Bounds on the lowest ²E′ and ⁴A₂′ levels of He₃³⁺ beside a charge −1 (centred triangle, R = 1.25 bohr)

Three electrons move in the continuum around fixed point charges: He(1), He(2) and He(3) form an equilateral triangle, at a distance R from X at its centre, where R = 1.25. In atomic units Ĥ = h₁ + h₂ + h₃ + 1/r₁₂ + 1/r₁₃ + 1/r₂₃, with h = −∇²/2 + 1/r_X − 2/r_He(1) − 2/r_He(2) − 2/r_He(3). Energies omit the Coulomb energy among the centres, −3·2/1.25 + 3·4/2.165 ≈ 0.743. The point group is D3h, with X at (0, 0, 0), He(1) at (1.25, 0, 0), He(2) at (−0.63, 1.08, 0) and He(3) at (−0.63, −1.08, 0). In each of the sectors ²E′ (transforming like x) and ⁴A₂′ (transforming like y(3x² − y²)), the levels are E₀ ≤ E₁ ≤ …, with each multiplet counted once. Enclose E₀.

Bounds are rounded outwards (lower ones and ρ down, upper ones up). Percentage gaps come from the printed numbers.

The simplest bound drops the negative charge, which only repels the electrons, and unites the other centres. With the hydrogen-like g_A = −∇²/2 − 6/r_A, h ≥ (1/3)g_He(1) + (1/3)g_He(2) + (1/3)g_He(3), so dropping the electrons' own repulsion and filling each g's shells gives at least −40.5 for doublets (1s² 2s) and −27 for quartets (1s 2s 2p). The states of h below −0.63 are counted by the eigenvalues above 1 of its Birman–Schwinger kernel. Expanding that in 2024 Sturmians, with a bound on the rest, shows that eigenvalue number 29 is at most 0.956, so there are only 28: 6×a₁′ + 6×e′ + 3×a₂″ + 3×e″ + a₂′. Gaussian orbitals |i⟩ approximate those, and a₂″ + 2×a₁′ + a₂′ + 2×e′ + e″ more allow for correlation. Bounds on their residuals prove h ≥ Σ eᵢ|i⟩⟨i| − 0.63(1 − P), where P projects on all 38. These are the main ones used below, with their radius about the centre of |charge|, their mean inverse distance from each kind of centre (which shows where they sit) and their e:

orbital | √⟨r²⟩ | ⟨1/r_X⟩ | ⟨1/r_He(1)⟩ | e
1a₁′ | 1.43 | 0.85 | 0.95 | −3.2647
1e′ | 1.54 | 0.74 | 1.00 | −2.9283
1a₂″ | 2.08 | 0.59 | 0.51 | −1.6753
2e′ | 2.34 | 0.51 | 0.52 | −1.4621
2a₁′ | 3.0 | 0.45 | 0.43 | −1.3637
3e′ | 3.3 | 0.38 | 0.40 | −1.1565

Without repulsion a configuration has its bare energy, the sum of its e. Bazley's projection restores part of the repulsion: by Cauchy–Schwarz, 1/r₁₂ is at least the operator that is (Q r₁₂ Q)⁻¹ on a set Q of orbital pairs and 0 elsewhere. One use of it is to split Ĥ into pairs, as half the sum of hᵢ + hⱼ + 2/rᵢⱼ. Each term is then above −5.311 (³E′) as a triplet and −5.468 (¹A₁′) as a singlet. That gives (3/4)(−5.311 − 5.468) ≥ −8.085 for doublets, which have on average 3/2 pairs of each kind, and (3/2)(−5.311) ≥ −7.967 for quartets, whose three pairs are all triplets. With the three projected repulsions kept together, a state with an electron outside P is only known to lie above the other two electrons' bound plus that electron's −0.63. That is a ceiling on the bounds, at −5.950 − 0.63 = −6.580 for doublets and −5.745 − 0.63 = −6.375 for quartets. With all pairs in Q, the sectors with the lowest bounds are:

sector | lowest configuration | bare | configurations | E₀ ≥
²E′ | (1a₁′)² 1e′ | −3.2647 − 3.2647 − 2.9283 = −9.4577 | 3200 | −7.889
²A₁′ | 1a₁′ (1e′)² | −3.2647 − 2.9283 − 2.9283 = −9.1213 | 1680 | −7.214
²A₂′ | 1a₁′ (1e′)² | −3.2647 − 2.9283 − 2.9283 = −9.1213 | 1514 | −7.213
²A₂″ | (1a₁′)² 1a₂″ | −3.2647 − 3.2647 − 1.6753 = −8.2047 | 1528 | −6.758
²E″ | 1a₁′ 1e′ 1a₂″ | −3.2647 − 2.9283 − 1.6753 = −7.8683 | 2896 | ceiling
⁴A₂′ | 1a₁′ (1e′)² | −3.2647 − 2.9283 − 2.9283 = −9.1213 | 736 | −7.792
⁴E″ | 1a₁′ 1e′ 1a₂″ | −3.2647 − 2.9283 − 1.6753 = −7.8683 | 1372 | −6.571
⁴A₁′ | 1a₁′ 1e′ 2e′ | −3.2647 − 2.9283 − 1.4621 = −7.6551 | 708 | −6.464
⁴E′ | 1a₁′ 1e′ 2e′ | −3.2647 − 2.9283 − 1.4621 = −7.6551 | 1436 | −6.453
⁴A₁″ | (1e′)² 1a₂″ | −2.9283 − 2.9283 − 1.6753 = −7.5319 | 684 | ceiling

The next bare energies in ²E′ are 1a₁′ (1e′)² at −9.1213, (1e′)³ at −8.7849 and (1a₁′)² 2e′ at −7.9915. The next bare energies in ⁴A₂′ are 1a₁′ 1e′ 2e′ at −7.6551, 1a₁′ 1e′ 3e′ at −7.3495 and (1e′)² 2a₁′ at −7.2203. With Q limited to pairs of the lowest orbitals (25 s in all), the ceiling and the first two levels' bounds are:

orbitals | ²E′ ceiling | E₀ ≥ | E₁ ≥ | ⁴A₂′ ceiling | E₀ ≥ | E₁ ≥
3 | −6.607 | −7.959 | −7.470 | −6.400 | −7.857 | −7.233
4 | −6.606 | −7.958 | −7.469 | −6.400 | −7.857 | −7.233
6 | −6.605 | −7.948 | −7.452 | −6.397 | −7.845 | −6.923
8 | −6.596 | −7.936 | −7.434 | −6.391 | −7.836 | −6.917
13 | −6.594 | −7.926 | −7.422 | −6.388 | −7.826 | −6.560
19 | −6.593 | −7.923 | −7.412 | −6.387 | −7.822 | −6.500
28 | −6.591 | −7.917 | −7.405 | −6.385 | −7.817 | −6.404
31 | −6.587 | −7.911 | −7.389 | −6.381 | −7.811 | −6.395
38 | −6.580 | −7.889 | −7.342 | −6.375 | −7.792 | −6.384

For a normalized ψ of K symmetrized correlated Gaussians, λ = ⟨Ĥ⟩ is an upper bound and r = (Ĥ − λ)ψ is the residual. If λ < ρ ≤ E₁, then (Ĥ − E₀)(Ĥ − ρ) ≥ 0, which gives Temple's E₀ ≥ λ − ‖r‖²/(ρ − λ). Even with half its kinetic energy, h is certified to stay above −6.2. So with T the electrons' kinetic energy and any s > 0, Ĥ + c ≥ (T + s)/2 for c = 18.6 + s/2. Dividing the product by Ĥ + c discounts the residual's short wavelengths, and gives the weighted bound E₀ ≥ λ − μ(ρ + c)/(ρ − λ) for a certified μ ≥ 2⟨r|(T + s)⁻¹|r⟩. Both norms are rounded up far enough to cover the rounding of λ.

²E′ has ρ = −7.342, s = 5 and c = 21.1:

K | λ | ‖r‖² | μ | Temple's bound | weighted bound | seconds
2 | −7.492 | 13.6 | 0.507 | −98.2 | −53.995 | 0.2
4 | −7.732 | 10.6 | 0.198 | −35.0 | −14.717 | 0.4
8 | −7.814 | 7.37 | 0.0831 | −23.5 | −10.237 | 1
16 | −7.845 | 5.81 | 0.0387 | −19.4 | −8.904 | 2.6
32 | −7.861 | 3.00 | 0.0117 | −13.65 | −8.172 | 10
64 | −7.8658 | 1.72 | 0.00348 | −11.15 | −7.9573 | 42
128 | −7.8672 | 0.988 | 0.000900 | −9.75 | −7.8908 | 160

In the last row ρ − λ = 0.5252, so the weighted bound subtracts 0.000900·13.758/0.5252 ≤ 0.0236.

⁴A₂′ has ρ = −6.384, s = 5 and c = 21.1:

K | λ | ‖r‖² | μ | Temple's bound | weighted bound | seconds
2 | −7.662 | 12.5 | 0.215 | −17.45 | −10.138 | 0.2
4 | −7.738 | 8.41 | 0.0713 | −13.95 | −8.513 | 0.4
8 | −7.769 | 4.56 | 0.0183 | −11.07 | −7.964 | 1.1
16 | −7.7765 | 2.63 | 0.00545 | −9.67 | −7.8341 | 3.4
32 | −7.7787 | 1.20 | 0.00109 | −8.640 | −7.7903 | 11
64 | −7.77914 | 0.752 | 0.000228 | −8.319 | −7.78155 | 47
128 | −7.779223 | 0.398 | 4.80×10⁻⁵ | −8.065 | −7.779730 | 180

In the last row ρ − λ = 1.395223, so the weighted bound subtracts 4.80×10⁻⁵·14.716/1.395223 ≤ 0.000507.

Here are the lower bounds together. In brackets is each one's gap to the best upper bound, relative to the ionization energy (the ion's ground energy, from a separate trial function, less this level's upper bound: −5.939 + 7.867 = 1.928 for ²E′) and the mean electron repulsion (1.309 for ⁴A₂′).

method | ²E′ | ⁴A₂′
united positive centres | −40.5 (1693%) | −27 (1468%)
bare | −9.4577 (82%) | −9.1213 (103%)
pairs | −8.085 (11%) | −7.967 (14%)
Bazley, 38 orbitals | −7.889 (1.1%) | −7.792 (0.98%)
Temple | −9.75 (98%) | −8.065 (22%)
weighted | −7.8908 (1.2%) | −7.779730 (0.039%)
E₀ ∈ | [−7.889, −7.8672] | [−7.779730, −7.779223]

⁴A₂′ − ²E′ is in [0.087470, 0.109777], and the first row whose bound on ⁴A₂′ proves that order is "Bazley, 38 orbitals". The lowest doublet is ²E′, as the same methods give ²A₁′ ≥ −7.214, ²A₂′ ≥ −7.213, ²A₂″ ≥ −6.758 and at least −6.580 in every other sector. The lowest quartet is ⁴A₂′, as the same methods give ⁴E″ ≥ −6.571, ⁴A₁′ ≥ −6.464, ⁴E′ ≥ −6.453 and at least −6.375 in every other sector. The last trial functions have these means, which are not bounds (Σ runs over the electrons or their pairs, and equivalent centres are averaged):

state | kinetic energy | r₁₂ | Σ1/rᵢⱼ | Σ1/r_X | Σ1/r_He(1)
²E′ | 5.591 | 2.41 | 1.394 | 2.282 | 2.856
⁴A₂′ | 6.050 | 2.48 | 1.309 | 2.237 | 2.896